Density-matrix bounds for the isocyanomethyl anion (H₂CNC⁻) as the orbital space grows

The model geometry is Cs, with these bond lengths in Å: C1–N 1.38; C2–N 1.18; C1–H1, C1–H2 1.09. Angles: C1–N–C2 180°, H1–C1–N 112°, H1–C1–H2 112°. H(M) is the Coulomb Hamiltonian of 10 electrons in the 5 highest filled orbitals of restricted Hartree–Fock/cc-pVDZ and the first M − 5 of their MP2 natural virtual orbitals, with 6 inner orbitals (6 a′) kept full. This finite model is defined by its integrals in double precision, and its lower bounds say nothing about the continuum.

Orbitals (Cs labels; main atomic weights; outer means beyond the valence shells):
1 (a″): mixed; C1 2p 38%, N 2p 28%, H 1s 27%
2 (a′): π(C–N); N 2p 58%, C2 2p 25%
3 (a′): on C2; C2 2p 47%, C2 2s 45%
4 (a″): mixed; N 2p 39%, C2 2p 25%, H 1s 22%
5 (a′): nonbonding; C1 2p 67%, C2 2p 21%
6 (a′): π*(C2–N); C2 2p 53%, N 2p 38%
7 (a″): π*(C2–N); C2 2p 66%, N 2p 31%
8 (a′): partly outer
9 (a″): σ*(C–H); H 1s 47%, C1 2p 44%
10 (a′): outer C1 p
11 (a′): partly outer

E(M) is its lowest singlet eigenvalue, in millihartree (mEh) from the Hartree–Fock determinant Φ, at −131.2484 hartree. How tight are the lower bounds at M = 6, 7, 8, 9, 10 and 11, and does a bound for one space hold in the next?

Energy bounds are rounded outwards (lower ones down, upper ones up), and the tabulated MP2, CCSD and CCSD(T) energies towards E. The gaps and percentages that follow come from the printed numbers, and are rounded up where marked ≤.

⟨H⟩ is linear in the one- and two-electron density matrices (the moments), so its minimum under conditions that every state obeys is a lower bound, here certified in interval arithmetic. The minimizing moments are called the optimum. With annihilators a, occupations n = a†a and their total N, ⟨B†B⟩ ≥ 0 for any linear combination B of monomials aa (D), a†a† (Q) or a†a (G). For aaa (T1) or a†aa (T2), the three-electron terms cancel in ⟨B†B + BB†⟩ ≥ 0. The moments are spin-invariant, and obey the sum rules ⟨X(N − 10)⟩ = ⟨XS_z⟩ = 0 for X = 1 or a†a.

The MP2 occupations of orbitals 6 to 11 are 0.052, 0.043, 0.012, 0.012, 0.010, 0.0073. Full CI gives the trial states Ψ, which are numerically exact.
M | determinants | totally symmetric singlet functions | distinct moments | E ≤
6 | C(6,5)² = 36 | 13 | 204 | −25.1308
7 | C(7,5)² = 441 | 104 | 353 | −71.281
8 | C(8,5)² = 3,136 | 606 | 583 | −87.398
9 | C(9,5)² = 15,876 | 2,676 | 906 | −97.66
10 | C(10,5)² = 63,504 | 9,772 | 1,358 | −115.30
11 | C(11,5)² = 213,444 | 30,632 | 1,969 | −121.67

Lower bounds, each with its gap over the correlation energy −E(M) and its seconds (– was not run):
M | DQ | DQG | DQG+T1 | DQG+T1+T2
6 | −25.1309 (≤ 0.00040%, 0.06) | −25.1309 (≤ 0.00040%, 0.1) | −25.1309 (≤ 0.00040%, 0.2) | −25.1309 (≤ 0.00040%, 0.7)
7 | −243.7 (242%, 0.1) | −74.22 (4.1%, 0.2) | −73.32 (2.9%, 0.4) | −71.757 (0.67%, 2.8)
8 | −434 (397%, 0.2) | −92.20 (5.5%, 0.5) | −89.96 (2.9%, 1.0) | −87.880 (0.55%, 8.1)
9 | −591 (505%, 0.7) | −107.54 (10%, 1.3) | −102.50 (5.0%, 3.3) | –
10 | −1341 (1063%, 2.2) | −127.82 (11%, 3.3) | −121.14 (5.1%, 7.1) | –
11 | −1646 (1253%, 5.2) | −138.59 (14%, 6.5) | −130.21 (7.0%, 17) | –
At M = 6 there are only two holes, for which Q is exact.

At M = 7 (moments are uncertified), the DQG optimum violates T1, for example on orbitals 1 [mixed], 3 [on C2], 4 [mixed] and 7 [π*(C2–N)]. Take B₁ = a₃↓a₃↑a₁↑, B₂ = a₄↑a₃↓a₃↑, B₃ = a₇↓a₇↑a₁↑ and B₄ = a₇↓a₇↑a₄↑, with {B₁†, B₄} = {B₂†, B₃} = 0 (braces are anticommutators).
rounded mean of | Ψ | DQG
{B₁†, B₁} = n₁↑n₃↑n₃↓ + (1−n₁↑)(1−n₃↑)(1−n₃↓) = 1 − n₁↑ − n₃↑ − n₃↓ + n₁↑n₃↑ + n₁↑n₃↓ + n₃↑n₃↓ | 0.9881 | 0.9876
{B₂†, B₂} = n₃↑n₃↓n₄↑ + (1−n₃↑)(1−n₃↓)(1−n₄↑) | 0.9771 | 0.9779
{B₃†, B₃} = n₁↑n₇↑n₇↓ + (1−n₁↑)(1−n₇↑)(1−n₇↓) | 0.0132 | 0.0153
{B₄†, B₄} = n₄↑n₇↑n₇↓ + (1−n₄↑)(1−n₇↑)(1−n₇↓) | 0.0072 | 0.0073
{B₁†, B₂} = [n₃↑n₃↓ − (1−n₃↑)(1−n₃↓)]a†₁↑a₄↑ = −(1 − n₃↑ − n₃↓)a†₁↑a₄↑ | 0.0110 | 0.0098
{B₁†, B₃} = [n₁↑ + (1−n₁↑)]a†₃↑a†₃↓a₇↓a₇↑ = a†₃↑a†₃↓a₇↓a₇↑ | −0.0498 | −0.0554
{B₂†, B₄} = [n₄↑ + (1−n₄↑)]a†₃↑a†₃↓a₇↓a₇↑ = a†₃↑a†₃↓a₇↓a₇↑ | −0.0498 | −0.0554
{B₃†, B₄} = [n₇↑n₇↓ − (1−n₇↑)(1−n₇↓)]a†₁↑a₄↑ = −(1 − n₇↑ − n₇↓)a†₁↑a₄↑ | 0.0064 | 0.0083
For B = B₁ − B₂ + 11B₃ − 17B₄, the last column gives ⟨B†B + BB†⟩ = 0.9876 + 0.9779 + 121×0.0153 + 289×0.0073 − 2×0.0098 − 22×0.0554 − 34×0.0554 − 374×0.0083 = −0.2997, against 0.4388 in Ψ. Alone, this 4×4 block gives E ≥ −74.20, closing 0.7% of the gap.

At M = 7, the DQG optimum violates T2, for example on orbitals 1 [mixed], 2 [π(C–N)], 3 [on C2], 4 [mixed] and 6, 7 [π*(C2–N)]. Take B₁ = a†₆↓a₃↑a₁↑, B₂ = a†₆↓a₄↑a₃↑, B₃ = a†₃↓a₇↑a₂↑ and B₄ = a†₂↓a₇↑a₃↑, with {B₁†, B₃} = {B₂†, B₃} = 0.
rounded mean of | Ψ | DQG
{B₁†, B₁} = n₁↑n₃↑(1−n₆↓) + (1−n₁↑)(1−n₃↑)n₆↓ = n₆↓ + n₁↑n₃↑ − n₁↑n₆↓ − n₃↑n₆↓ | 0.9635 | 0.9630
{B₂†, B₂} = n₃↑n₄↑(1−n₆↓) + (1−n₃↑)(1−n₄↑)n₆↓ | 0.9559 | 0.9566
{B₃†, B₃} = n₂↑(1−n₃↓)n₇↑ + (1−n₂↑)n₃↓(1−n₇↑) | 0.0159 | 0.0179
{B₄†, B₄} = (1−n₂↓)n₃↑n₇↑ + n₂↓(1−n₃↑)(1−n₇↑) | 0.0073 | 0.0049
{B₁†, B₂} = −[n₃↑(1−n₆↓) − (1−n₃↑)n₆↓]a†₁↑a₄↑ = −(n₃↑ − n₆↓)a†₁↑a₄↑ | −0.0078 | −0.0068
{B₁†, B₄} = −[n₃↑ + (1−n₃↑)]a†₁↑a†₂↓a₇↑a₆↓ = −a†₁↑a†₂↓a₇↑a₆↓ | 0.0375 | 0.0394
{B₂†, B₄} = −[n₃↑ + (1−n₃↑)]a†₂↓a†₄↑a₇↑a₆↓ = −a†₂↓a†₄↑a₇↑a₆↓ | 0.0544 | 0.0592
{B₃†, B₄} = −[n₇↑ + (1−n₇↑)]a†₂↑a†₂↓a₃↓a₃↑ = −a†₂↑a†₂↓a₃↓a₃↑ | −0.0043 | −0.0053
For B = B₁ + B₂ − 4B₃ − 15B₄, the last column gives ⟨B†B + BB†⟩ = 0.9630 + 0.9566 + 16×0.0179 + 225×0.0049 − 2×0.0068 − 30×0.0394 − 30×0.0592 − 120×0.0053 = −0.2991, against 0.5277 in Ψ. Alone, this 4×4 block gives E ≥ −74.13, closing 3.1% of the gap.

At M = 8, the DQG optimum violates T1, for example on orbitals 3 [on C2], 4 [mixed], 7 [π*(C2–N)] and 8 [partly outer]. Take B₁ = a₈↓a₈↑a₄↑ and B₂ = a₈↑a₇↑a₃↓.
rounded mean of | Ψ | DQG
{B₁†, B₁} = n₄↑n₈↑n₈↓ + (1−n₄↑)(1−n₈↑)(1−n₈↓) = 1 − n₄↑ − n₈↑ − n₈↓ + n₄↑n₈↑ + n₄↑n₈↓ + n₈↑n₈↓ | 0.0197 | 0.0215
{B₂†, B₂} = n₃↓n₇↑n₈↑ + (1−n₃↓)(1−n₇↑)(1−n₈↑) | 0.0046 | 0.0004
{B₁†, B₂} = −[n₈↑ + (1−n₈↑)]a†₄↑a†₈↓a₇↑a₃↓ = −a†₄↑a†₈↓a₇↑a₃↓ | 0.0062 | 0.0070
In the last column the cross term's size exceeds the Cauchy–Schwarz limit √(0.0215×0.0004) = 0.0029. For B = B₁ − 3B₂, ⟨B†B + BB†⟩ = 0.0215 + 9×0.0004 − 6×0.0070 = −0.0169, against 0.0239 in Ψ. Alone, this 2×2 block gives E ≥ −92.11, closing 1.9% of the gap.

At M = 8, the DQG optimum violates T2, for example on orbitals 3 [on C2], 4 [mixed], 7 [π*(C2–N)] and 8 [partly outer]. Take B₁ = a†₄↑a₈↑a₃↑ and B₂ = a†₃↓a₇↓a₃↑.
rounded mean of | Ψ | DQG
{B₁†, B₁} = n₃↑(1−n₄↑)n₈↑ + (1−n₃↑)n₄↑(1−n₈↑) = n₄↑ − n₃↑n₄↑ + n₃↑n₈↑ − n₄↑n₈↑ | 0.0044 | 0.0013
{B₂†, B₂} = n₃↑(1−n₃↓)n₇↓ + (1−n₃↑)n₃↓(1−n₇↓) | 0.0028 | 0.0007
{B₁†, B₂} = −[n₃↑ + (1−n₃↑)]a†₃↓a†₈↑a₇↓a₄↑ = −a†₃↓a†₈↑a₇↓a₄↑ | −0.0011 | −0.0028
In the last column the cross term's size exceeds the Cauchy–Schwarz limit √(0.0013×0.0007) = 0.0010. For B = B₁ + B₂, ⟨B†B + BB†⟩ = 0.0013 + 0.0007 − 2×0.0028 = −0.0036, against 0.0050 in Ψ. Alone, this 2×2 block gives E ≥ −92.08, closing 2.5% of the gap.

The best bounds enclose the fall in E at each step. The last two columns name the first trial state that lies below the smaller space's lower bound.
step | at least | at most | undercuts DQG | undercuts DQ
6 → 7 | −25.1309 − (−71.281) = 46.1501 | −25.1308 − (−71.757) = 46.6262 | M = 7 | M = 7
7 → 8 | −71.757 − (−87.398) = 15.641 | −71.281 − (−87.880) = 16.599 | M = 8 | none here
8 → 9 | −87.880 − (−97.66) = 9.78 | −87.398 − (−102.50) = 15.102 | M = 9 | none here
9 → 10 | −102.50 − (−115.30) = 12.8 | −97.66 − (−121.14) = 23.48 | M = 10 | none here
10 → 11 | −121.14 − (−121.67) = 0.53 | −115.30 − (−130.21) = 14.91 | none here | none here
So a bound does not carry over: the best one for M = 6, 7, 8, 9 or 10 is provably false in the next space.

Floating-point approximations, and the side of E(M) on which the bounds put them:
M | MP2 | CCSD | CCSD(T)
6 | −15.9 above | −25.1309 undecided | −25.1309 undecided
7 | −58.7 above | −69.89 above | −70.73 above
8 | −77.6 above | −85.64 above | −86.67 above
9 | −85.6 above | −95.75 above | −96.88 above
10 | −101.2 above | −113.3 above | −114.45 above
11 | −106.5 above | −119.5 above | −120.78 above
With all 41 virtual orbitals, MP2 gives −216.4.